Testing a 2-RDM bound against second-order perturbation theory: the valence electrons of NCl at 1.36 Å

NCl, with its nuclei 1.36 Å apart along z. We keep 12 electrons in 8 localized RHF/cc-pVDZ orbitals, and freeze the other 12. Filled in the mean field: 1 = s(Cl), 2 = sp(N), 3 = σ(N–Cl), 4 = πy(N–Cl), 5 = px(Cl), 6 = px(N). Empty: 7 = πy*(N–Cl), 8 = σ*(N–Cl).

H = Σ h_pq E_pq + ½ Σ (pq|rs)(E_pq E_rs − δ_qr E_ps), where E_pq = a_p†a_q + b_p†b_q, and a and b annihilate up and down electrons. Our bounds are for this finite model, defined by these rounded integrals, with h_pq = h_qp, (pq|rs) = (qp|rs) = (rs|pq) and all others zero. Repulsion integrals under 15 were replaced by their mean field. All energies are in millihartree.
h11 = −5364, h22 = −5370, h33 = −6941, h44 = −5357, h55 = −5027, h66 = −5481, h77 = −5339, h88 = −5188, h12 = 60, h13 = −259, h18 = 372, h23 = −247, h28 = −252, h38 = −283, h47 = −257, h56 = −233
(11|11) = 638, (11|22) = 251, (11|33) = 420, (11|44) = 466, (11|55) = 538, (11|66) = 296, (11|77) = 348, (11|88) = 438, (22|22) = 755, (22|33) = 491, (22|44) = 362, (22|55) = 276, (22|66) = 628, (22|77) = 598, (22|88) = 486, (33|33) = 841, (33|44) = 532, (33|55) = 462, (33|66) = 594, (33|77) = 564, (33|88) = 662, (44|44) = 497, (44|55) = 449, (44|66) = 403, (44|77) = 441, (44|88) = 478, (55|55) = 547, (55|66) = 331, (55|77) = 353, (55|88) = 440, (66|66) = 674, (66|77) = 574, (66|88) = 535, (77|77) = 611, (77|88) = 528, (88|88) = 595
(14|14) = 69, (15|15) = 109, (17|17) = 31, (18|18) = 49, (24|24) = 17, (26|26) = 99, (27|27) = 95, (28|28) = 38, (34|34) = 59, (35|35) = 26, (36|36) = 58, (37|37) = 28, (38|38) = 139, (45|45) = 24, (47|47) = 103, (48|48) = 29, (58|58) = 26, (67|67) = 28, (68|68) = 30, (78|78) = 34
(11|18) = 41, (11|28) = 46, (11|38) = −82, (11|47) = −104, (22|18) = −53, (22|28) = −64, (22|38) = 131, (22|47) = 146, (33|12) = −18, (33|13) = 16, (33|18) = −87, (33|28) = 55, (33|38) = 74, (33|47) = 58, (33|56) = 40, (44|13) = 19, (44|18) = −39, (44|28) = 38, (44|38) = −23, (44|47) = −30, (55|13) = 18, (55|28) = 43, (55|38) = −71, (55|47) = −71, (66|18) = −62, (66|23) = 30, (66|38) = 136, (66|47) = 121, (66|56) = 21, (77|18) = −51, (77|23) = 22, (77|38) = 108, (77|47) = 109, (88|18) = −51, (88|28) = 32, (88|38) = 65, (88|47) = 40, (88|56) = 19
(13|18) = −17, (13|38) = −22, (14|17) = −45, (14|34) = 30, (14|48) = −24, (15|35) = 26, (15|36) = 21, (15|58) = −24, (17|34) = −21, (18|38) = −16, (18|47) = −20, (23|38) = 24, (23|47) = 18, (24|27) = 38, (24|37) = 15, (26|36) = 44, (26|68) = 25, (27|34) = 32, (27|37) = 29, (27|78) = 26, (28|47) = −15, (34|37) = 20, (34|48) = −18, (34|78) = 35, (35|36) = 25, (35|58) = −23, (36|68) = 31, (37|48) = 16, (37|78) = 23, (38|47) = 90

To see why a bound on the energy E of the lowest singlet is loose, we weaken the correlation. Let F = Σ ε_p n_p, where ε is the diagonal of the Fock matrix, and replace H by F + λ(H − F). Does the bound get the energy right to second order in λ, and which conditions make it do so? The variational 2-RDM (two-electron reduced density matrix) lower bound, or bootstrap, is a semidefinite program. Its unknowns are the one- and two-body moments (expectation values), and it minimizes ⟨H⟩ under conditions that the true state meets. The moments that it finds, the minimizer, need not be those of any state. They can be taken real, and averaged over spin rotations and the changes of orbitals' signs that leave H unchanged. We start with the sum rules ⟨N⟩ = 12, ⟨E_pq N⟩ = 12⟨E_pq⟩ and ⟨S²⟩ = 0, and with ⟨O†O⟩ ≥ 0 for every O that removes two electrons (the P condition), adds two (Q) or moves one (G). At each step we try further conditions, shortlist them by their results, and from that list keep the cheapest that gains at least nine tenths as much as the best, as λ → 0 when we aim at weak coupling and otherwise at λ = 1. But if we aim at weak coupling and some get the second order right, we keep the cheapest of those.

For orbital 1, say, α1 = a1†a1, β1 = b1†b1, α1′ = 1 − α1, n1 = E11, m1 = 2 − n1, S1 is its spin, and z1 and s1 project on zero and single occupation. A configuration lists the number of electrons in each orbital. The upper bound comes from a trial state, here the lowest singlet eigenvector, at −38106.527. Its main configurations, with their weights rounded down, are 22222200 86.4%, 22222020 6.4%, 22221120 3.8%, 22202220 0.83%, 22112211 0.69%, 20222220 0.45%. Numbers are computed in floating point unless they are called proved. Proved bounds are rounded outwards. Unproved energies and gains can be off by 1 in their last digit, as we round them so that they add up. Working uses the printed numbers, an expectation value given without working uses the unrounded moments, and a 0 may be a small number rounded.

The ε_p = h_pp + Σ_i [2(pp|ii) − (pi|pi)], summed over filled i, are −962, −715, −1245, −605, −527, −460, 132 and 579. The mean-field determinant has ⟨H⟩ = −38054.
Second-order perturbation theory lowers the energy by λ² times the sum over excitations of a squared matrix element divided by the rise in F. That is 4(16² − 16·90 + 90²)/2561 ≈ 10.80 for 34→78, 103²/1474 ≈ 7.20 for 44→77, 95²/1694 ≈ 5.33 for 22→77, 139²/3648 ≈ 5.30 for 33→88, 49²/3082 ≈ 0.78 for 11→88, 2·29²/2224 ≈ 0.76 for 23→77, 4·20²/2278 ≈ 0.70 for 14→78, 28²/1184 ≈ 0.66 for 66→77 and 2.97 for the rest, which add up to 34.50.

At λ = 1, ½ and ¼, the lowest singlet's energy less the determinant's, divided by λ², is −52.527, −39.696 and −36.757. The gaps that P, Q and G leave, divided by λ², are 3.341, 1.036 and 0.724. Their limit as λ → 0 comes from another semidefinite program, for the first- and second-order changes in the moments, and is 0.576. It isn't zero, so P, Q and G get even the second-order energy wrong.

Step 1. We aim at weak coupling, and look at λ = ¼, with the lowest eigenvector there as the trial state. We show a few of the moments, rounded, in units of 10⁻⁶. We mostly pick ones that differ a lot from the trial state's, or that a test below depends on.
moment | meaning | trial state | minimizer
z5 | px(Cl) empty | 9 | 16
m3n8 | holes in σ(N–Cl) times electrons in σ*(N–Cl) | 706 | 770
m4n8 | holes in πy(N–Cl) times electrons in σ*(N–Cl) | 384 | 494
n7n8 | electrons in πy*(N–Cl) times electrons in σ*(N–Cl) | 342 | 524
S2·S6 | spin correlation of sp(N) and px(N) | 0 | −2
E83² | a pair from σ(N–Cl) to σ*(N–Cl) | −20041 | −21176
E32m2 | an electron from sp(N) to σ(N–Cl), times holes in sp(N) | −96 | −111
Against the trial state, the minimizer changes the terms of H that move no electrons by +0.051. Among the others, it saves most on moving a pair from σ(N–Cl) to σ*(N–Cl) (−0.039), then a pair from πy(N–Cl) to σ*(N–Cl) (−0.017), then a pair from s(Cl) to σ*(N–Cl) (−0.013).
With K = n7 + n8 electrons excited, ⟨K(K − 1)⟩/⟨K⟩ would be 1 for double excitations alone. It is 1.00 in the trial state and 1.18 in the minimizer, whose excitations come in larger bunches.

To leading order, a double excitation's probability is the square of its amplitude, the moment that moves two electrons from given filled to given empty spin orbitals. So the sum of those squares, divided by half the number of excited electrons, should be at most 1 to that order. It is 0.996 in the trial state and 1.010 in the minimizer, which gets more amplitude than it pays for in excited electrons.

To find the numbered tests, we scan thousands of simple inequalities at the minimizer, and pick a few that it breaks, favouring short ones with a large estimated gain.

Erdahl's T2 condition is ⟨O†O + OO†⟩ ≥ 0 for any sum O of products of a creator followed by two annihilators. The three-body terms cancel.
(1) This tests the amplitude for moving a pair from sp(N) to σ(N–Cl) with the T2 operators u = b2†a3a8, v = b2†a2a8 and w = b3†a2a8, writing (u,v) for ⟨u†v + vu†⟩.
(u,u) = ⟨β2′α3α8 + β2α3′α8′⟩ = ⟨½ m3 − ¼ m2m3 + ¼ m2n8 − ¼ m3n8 + ⅓ S2·S3 + ⅓ S2·S8 + ⅓ S3·S8⟩ = ½(541) − ¼(37) + ¼(93) − ¼(770) + ⅓(−16) + ⅓(−13) + ⅓(−202) = 15
(v,v) = ⟨α2β2′α8 + α2′β2α8′⟩ = ⟨½ m2 − z2 + ⅔ S2·S8⟩ = ½(579) − 259 + ⅔(−13) ≈ 21.8
(w,w) = ⟨α2β3′α8 + α2′β3α8′⟩ = ⟨½ m2 − ¼ m2m3 − ¼ m2n8 + ¼ m3n8 + ⅓ S2·S3 + ⅓ S2·S8 + ⅓ S3·S8⟩ = ½(579) − ¼(37) − ¼(93) + ¼(770) + ⅓(−16) + ⅓(−13) + ⅓(−202) = 372.5
(u,v) = ⟨−a3†a2 + a3†a2β2′ + a3†a2α8⟩ = ⟨−½ E32 + ½ E32m2 + ⅙ E32n8 − ⅙ E82E38⟩ = −½(−16) + ½(−111) + ⅙(71) − ⅙(−158) ≈ −9.3
(u,w) = ⟨−a3†b3†b2a2⟩ = ⟨−½ E32²⟩ = −½(160) = −80
(v,w) = ⟨b3†b2α2′ − b3†b2α8⟩ = ⟨½ E32m2 − ⅓ E32n8 − ⅙ E82E38⟩ = ½(−111) − ⅓(71) − ⅙(−158) ≈ −53
For O = 3u + 2v + w, (O,O) = 9(15) + 4(21.8) + 372.5 + 12(−9.3) + 6(−80) + 4(−53) ≈ −209, which is impossible. The trial state gives 41.

(2) An odd number of electrons in sp(N) leaves a net spin. With Y = m2 − 1 and T = S2 + 2 S5 + 2 S6, Y + 2Tz is odd, so its square is at least 1, and averaging over rotations gives 3Y² + 4T² ≥ 3.
⟨Y²⟩ = ⟨1 − m2 + 2 z2⟩ = 999939
⟨T²⟩ = ⟨¾ s2 + 3 s5 + 3 s6 + 4 S2·S5 + 4 S2·S6 + 8 S5·S6⟩ = 37
⟨3Y² + 4T² − 3⟩ = 3(999939) + 4(37) − 3000000 = −35, which is impossible. The trial state gives 0.

T1 is like T2, but for products of three annihilators. T2′ extends T2 by letting each of its two squares add its own single annihilators, on any of the same orbitals, to O. Braces limit O to some orbitals. Three sets in braces give the orbitals for each of O's three factors. Doublet or quartet limits O to that spin. We can ask that a few orbitals have a positive reduced density matrix, with only the electron numbers and spins that the other orbitals can complete. Its higher moments are new unknowns, shared with any other condition on those orbitals.
A condition's cost is its number of Lagrange multipliers: one for an equation or inequality, and r(r + 1)/2 for each spin block with r rows, which makes 6304 for P, Q and G.
Several candidates are chosen in advance, with each factor on all the filled or all the empty orbitals. They include two blocks of T2′ that we already expect, together, to get the second order right. To search for good orbitals for another condition, we estimate the gains of many choices at the λ that we look at, solve with up to three of the most promising, and list the best at that λ. Other candidates may just take the orbitals of a numbered test. In all we solve with 14 conditions, and list 12.
condition | cost | gap/λ² at 1 | at ½ | at ¼ | as λ → 0
density matrix of {2,3,8} | 91 | 3.075 | 0.786 | 0.532 | 0.436
(2) for every choice of orbitals | 168 | 3.341 | 1.032 | 0.719 | 0.573
T2′ on {1,2,3,4,5,6}†{7,8}{7,8} | 841 | 3.233 | 0.746 | 0.445 | 0.279
density matrices of {1,2,3,8} and {2,3,5,8} | 1014 | 2.749 | 0.643 | 0.415 | 0.318
quartet T1 | 1596 | 3.341 | 1.036 | 0.724 | 0.576
T2 on {1,2,3,8} | 2380 | 3.099 | 0.717 | 0.453 | 0.349
T1 on {1,2,3,4,5,6}{1,2,3,4,5,6}{7,8} | 3093 | 3.341 | 1.036 | 0.724 | 0.576
T2 on {7,8}†{1,2,3,4,5,6}{1,2,3,4,5,6} | 3093 | 3.341 | 1.036 | 0.724 | 0.576
T2′ on {2,3,4,7}†{7,8}{2,3,4,7,8} | 3181 | 2.605 | 0.606 | 0.396 | 0.313
T2′ on {7,8}†{1,2,3,4,5,6}{1,2,3,4,5,6} | 4381 | 3.341 | 0.892 | 0.510 | 0.267
T2′ on {1,2,3,4,5,6}†{7,8}{7,8} plus T2′ on {7,8}†{1,2,3,4,5,6}{1,2,3,4,5,6} | 5222 | 3.233 | 0.625 | 0.283 | 0.000
T2 on {1,2,3,4,5,6}†{1,2,3,4,5,6}{7,8} | 13068 | 3.027 | 0.597 | 0.329 | 0.210
The cheapest that gets the second order right, to these digits, is T2′ on {1,2,3,4,5,6}†{7,8}{7,8} plus T2′ on {7,8}†{1,2,3,4,5,6}{1,2,3,4,5,6}. We keep T2′ on {1,2,3,4,5,6}†{7,8}{7,8} plus T2′ on {7,8}†{1,2,3,4,5,6}{1,2,3,4,5,6}.

Step 2. We aim at full strength, and look at λ = 1. The unit is now 10⁻⁴.
moment | meaning | trial state | minimizer
m6 | holes in px(N) | 1690 | 1938
n7 | electrons in πy*(N–Cl) | 2518 | 2872
z2 | sp(N) empty | 50 | 53
E65 | an electron from px(Cl) to px(N) | 823 | 965
E82m2 | an electron from sp(N) to σ*(N–Cl), times holes in sp(N) | −7 | −14
Against the trial state, the minimizer changes the terms of H that move no electrons by +9.97. Among the others, it saves most on moving an electron from px(Cl) to px(N) (−4.94).

(3) This tests the amplitude for moving an electron from sp(N) to σ(N–Cl) with the T2 operators u = b2†a2a3, v = b2†a3a8 and w = b3†a2a3.
(u,u) = ⟨α2β2′α3 + α2′β2α3′⟩ = ⟨½ m2 − z2 + ⅔ S2·S3⟩ = ½(137) − 53 + ⅔(−3) = 13.5
(v,v) = ⟨β2′α3α8 + β2α3′α8′⟩ = ⟨½ m3 − ¼ m2m3 + ¼ m2n8 − ¼ m3n8 + ⅓ S2·S3 + ⅓ S2·S8 + ⅓ S3·S8⟩ = ½(148) − ¼(27) + ¼(86) − ¼(223) + ⅓(−3) + ⅓(−15) + ⅓(−53) ≈ 9.3
(w,w) = ⟨α2α3β3′ + α2′α3′β3⟩ = ⟨½ m3 − z3 + ⅔ S2·S3⟩ = ½(148) − 30 + ⅔(−3) = 42
(u,v) = ⟨−a8†a2β2′ + a8†a2α3′⟩ = ⟨−½ E82m2 + ⅙ E82m3 + ⅙ E83E32⟩ = −½(−14) + ⅙(4) + ⅙(4) ≈ 8.3
(u,w) = ⟨−b3†b2 + b3†b2α2′ + b3†b2α3′⟩ = ⟨−½ E32 + ½ m3E32 + ½ E32m2⟩ = −½(60) + ½(3) + ½(4) = −26.5
(v,w) = ⟨a8†b3†b2a2⟩ = ⟨½ E32E82⟩ = ½(−12) = −6
For O = 2u − v + w, (O,O) = 4(13.5) + 9.3 + 42 − 4(8.3) + 4(−26.5) − 2(−6) = −21.9, which is impossible. The trial state gives 5.8.

We solve with 7 conditions, and list 6.
condition | cost | gap/λ² at 1 | at ½ | at ¼ | as λ → 0
T2 on {2,3}†{3}{2,8} | 46 | 3.138 | 0.604 | 0.277 | 0.000
T1 on {1,2,3,4,5,6}{7,8}{7,8} | 321 | 3.233 | 0.625 | 0.283 | 0.000
density matrix of {2,3,7,8} | 507 | 2.673 | 0.481 | 0.203 | 0.000
density matrices of {2,3,4,7} and {2,3,7,8} | 1014 | 2.403 | 0.348 | 0.116 | 0.000
T1 on {3,7,8}{2,6,7,8}{1,2,3,4,5,6,8} | 5554 | 3.230 | 0.603 | 0.273 | 0.000
T2 on {1,2,3,4,5,6}†{1,2,3,4,5,6}{7,8} | 13068 | 2.986 | 0.455 | 0.177 | 0.000
We keep the density matrices of {2,3,4,7} and {2,3,7,8}.

Step 3. We aim at full strength, and look at λ = 1.
moment | meaning | trial state | minimizer
m6 | holes in px(N) | 1690 | 2009
n7 | electrons in πy*(N–Cl) | 2518 | 2937
m6n7 | holes in px(N) times electrons in πy*(N–Cl) | 3372 | 4011
E65 | an electron from px(Cl) to px(N) | 823 | 998
E86² | a pair from px(N) to σ*(N–Cl) | −286 | −614
Against the trial state, the minimizer changes the terms of H that move no electrons by +9.49. Among the others, it saves most on moving an electron from px(Cl) to px(N) (−6.08).

We solve with 6 conditions, and list 5.
condition | cost | gap/λ² at 1 | at ½ | at ¼ | as λ → 0
T1 on {1,2,3,4,5,6}{7,8}{7,8} | 321 | 2.403 | 0.348 | 0.116 | 0.000
density matrices of {1,2,3}, {1,2,8}, {3,6,8} and {4,7,8} | 364 | 2.190 | 0.271 | 0.078 | 0.000
T1 on {1,2,3,4,5,6}{1,2,3,4,5,6}{7,8} | 3093 | 2.403 | 0.348 | 0.116 | 0.000
T2′ on {1,2,3,4,8}†{3,7,8}{2,4,7,8} | 7363 | 2.050 | 0.182 | 0.048 | 0.000
T1 on {3,6,7,8}{2,3,5,6,7,8}{1,2,4,5,6,7,8} | 9954 | 2.334 | 0.348 | 0.116 | 0.000
We keep T2′ on {1,2,3,4,8}†{3,7,8}{2,4,7,8}.

Step 4. We aim at full strength, and look at λ = 1.
moment | meaning | trial state | minimizer
m6 | holes in px(N) | 1690 | 2086
n7 | electrons in πy*(N–Cl) | 2518 | 3050
m6n7 | holes in px(N) times electrons in πy*(N–Cl) | 3372 | 4152
E65 | an electron from px(Cl) to px(N) | 823 | 1046
E83 | an electron from σ(N–Cl) to σ*(N–Cl) | −236 | −253
Against the trial state, the minimizer changes the terms of H that move no electrons by +10.62. Among the others, it saves most on moving an electron from px(Cl) to px(N) (−7.70).

condition | cost | gap/λ² at 1 | at ½ | at ¼ | as λ → 0
T1 on {1,2,3,4,5,6}{7,8}{7,8} | 321 | 2.050 | 0.182 | 0.048 | 0.000
T2 on {7,8}†{1,2,3,4,5,6}{7,8} | 1476 | 2.041 | 0.182 | 0.048 | 0.000
doublet T2 on {2,3,5,6,8}†{2,3,5,8}{1,2,3,5,6} | 12090 | 1.720 | 0.174 | 0.044 | 0.000
T2 on {1,2,3,4,5,6}†{1,2,3,4,5,6}{7,8} | 13068 | 2.016 | 0.172 | 0.044 | 0.000
T2 on {2,3,5,6,8}†{3,5,6,8}{1,2,3,5,8} | 14575 | 1.711 | 0.173 | 0.044 | 0.000
all of T1 | 15792 | 1.827 | 0.153 | 0.041 | 0.000
We keep doublet T2 on {2,3,5,6,8}†{2,3,5,8}{1,2,3,5,6}.

At λ = 1 the gap is now 1.720, and the error in the second-order energy has gone from 0.576 to 0.000. Leaving out each addition in turn would lose 0.000, 0.250, 0.366 and 0.330 at λ = 1. For comparison, P, Q and G would leave 3.173 with all of T1 at a cost of 15792, or 0.113 with all of T2′ at a cost of 164856.

For the conditions that we kept, the Lagrange multipliers write H as a constant plus terms with nonnegative expectation values (a sum-of-squares certificate, too long to print). Rounding them and the trial state, checking in exact arithmetic and rounding the result outwards proves −38108.247 ≤ E ≤ −38106.527.
Evaluating the certificate in the trial state shows where the remaining gap is, rounded so as to add up: 0.099 in P, 0.575 in Q, 0.449 in G, 0.099 in the density matrices of {2,3,4,7} and {2,3,7,8}, 0.262 in T2′ on {1,2,3,4,8}†{3,7,8}{2,4,7,8} and 0.236 in doublet T2 on {2,3,5,6,8}†{2,3,5,8}{1,2,3,5,6}. The other condition has under 0.001.